A ring of 19 squares around 1/6 of a flux quantum

A B C D E ·
F ○ ○ ○ G H
I J K ○ L M
N O P Q R S

A flux f = 1/6 threads the hole ○, and the lettered unit squares are field-free, with Neumann walls. Bound the lowest eigenvalue λ₁ of the continuum magnetic Laplacian.

Bounds, including those on the difference between two levels, are rounded outwards (lower ones down, upper ones up). Gaps and that difference come from the printed bounds.

For an upper bound, let ψ have constant modulus, and let its phase change only across the strips from the hole to the outside: B, C, D, F and Q of length 1; GH, JO, KP and LM of length 2; IJK of length 3. They cross at right angles in J and K, and add like resistors, to Σ1/length = 22/3, so λ₁ ≤ (π/3)²/(19×22/3) ≤ 0.00788.

From below, split ψ into its means on the squares and a remainder, which costs at least π². That gives 1/λ₁ ≤ 1/a + 1/π², where a is the lowest level of the squares' graph Laplacian, with the phase π/3 on PQ. Less 0.00489, that matrix has these Gaussian pivots:

square | neighbours | diagonal | pivot
A | B F | 1.99511 | 1.995
B | A C | 1.99511 | 1.494
C | B D | 1.99511 | 1.326
D | C E | 1.99511 | 1.241
E | D G | 1.99511 | 1.189
F | A I | 1.99511 | 1.154
G | E H L | 2.99511 | 2.129
H | G M | 1.99511 | 1.525
I | F J N | 2.99511 | 2.115
J | I K O | 2.99511 | 2.522
K | J P | 1.99511 | 1.599
L | G M R | 2.99511 | 2.376
M | H L S | 2.99511 | 1.616
N | I O | 1.99511 | 1.409
O | J N P | 2.99511 | 1.417
P | K O Q | 2.99511 | 1.070
Q | P R | 1.99511 | 1.061
R | L Q S | 2.99511 | 1.378
S | M R | 1.99511 | 6.0×10⁻⁵

All 19 are positive, so a > 0.00489 and λ₁ ≥ 0.00488. On Crouzeix–Raviart triangles of diameter h:

h | edges | Liu's bound | linear Ritz | gap/Ritz | time
1 | 129 | 0.00532 | 0.00636 | 16% | 10 ms
1/2 | 486 | 0.00558 | 0.00600 | 7.0% | 20 ms
1/4 | 1884 | 0.00569 | 0.00587 | 3.1% | 40 ms
1/8 | 7416 | 0.005742 | 0.005809 | 1.2% | 0.2 s

Given Liu's bound on a higher level, Lehmann–Goerisch with quartic elements encloses two.

f | graph bound | given | λ₁ | λ₂ | strips' bound
1/10 | 0.00175 | λ₃ ≥ 0.273 | 0.002085 to 0.002087 | 0.1554 to 0.1555 | 3π²/10450 ≤ 0.00284
1/6 | 0.00488 | λ₃ ≥ 0.293 | 0.005774 to 0.005775 | 0.1390 to 0.1391 | π²/1254 ≤ 0.00788
1/5 | 0.00701 | λ₃ ≥ 0.304 | 0.008293 to 0.008295 | 0.1301 to 0.1302 | 6π²/5225 ≤ 0.0114
3/10 | 0.0155 | λ₃ ≥ 0.337 | 0.01841 to 0.01842 | 0.1034 to 0.1035 | 27π²/10450 ≤ 0.0256
2/5 | 0.0267 | λ₃ ≥ 0.364 | 0.03163 to 0.03164 | 0.07954 to 0.07955 | 24π²/5225 ≤ 0.0454
9/20 | 0.0321 | λ₃ ≥ 0.372 | 0.03817 to 0.03818 | 0.07026 to 0.07028 | 243π²/41800 ≤ 0.0574
1/2 | 0.0349 | λ₃ ≥ 0.374 | 0.04146 to 0.04147 | 0.06606 to 0.06607 | 3π²/418 ≤ 0.0709

At f = 1/2 they avoid crossing by 0.0245 to 0.0247, and the lower quartic state has these probabilities, in percent and uncertified:

1.2 0.2 0.2 1.6 3.6   ·
2.9   ○   ○   ○ 5.5 6.4
5.3 6.5 7.4   ○ 7.1 7.3
6.4 7.0 7.6 8.0 7.9 7.9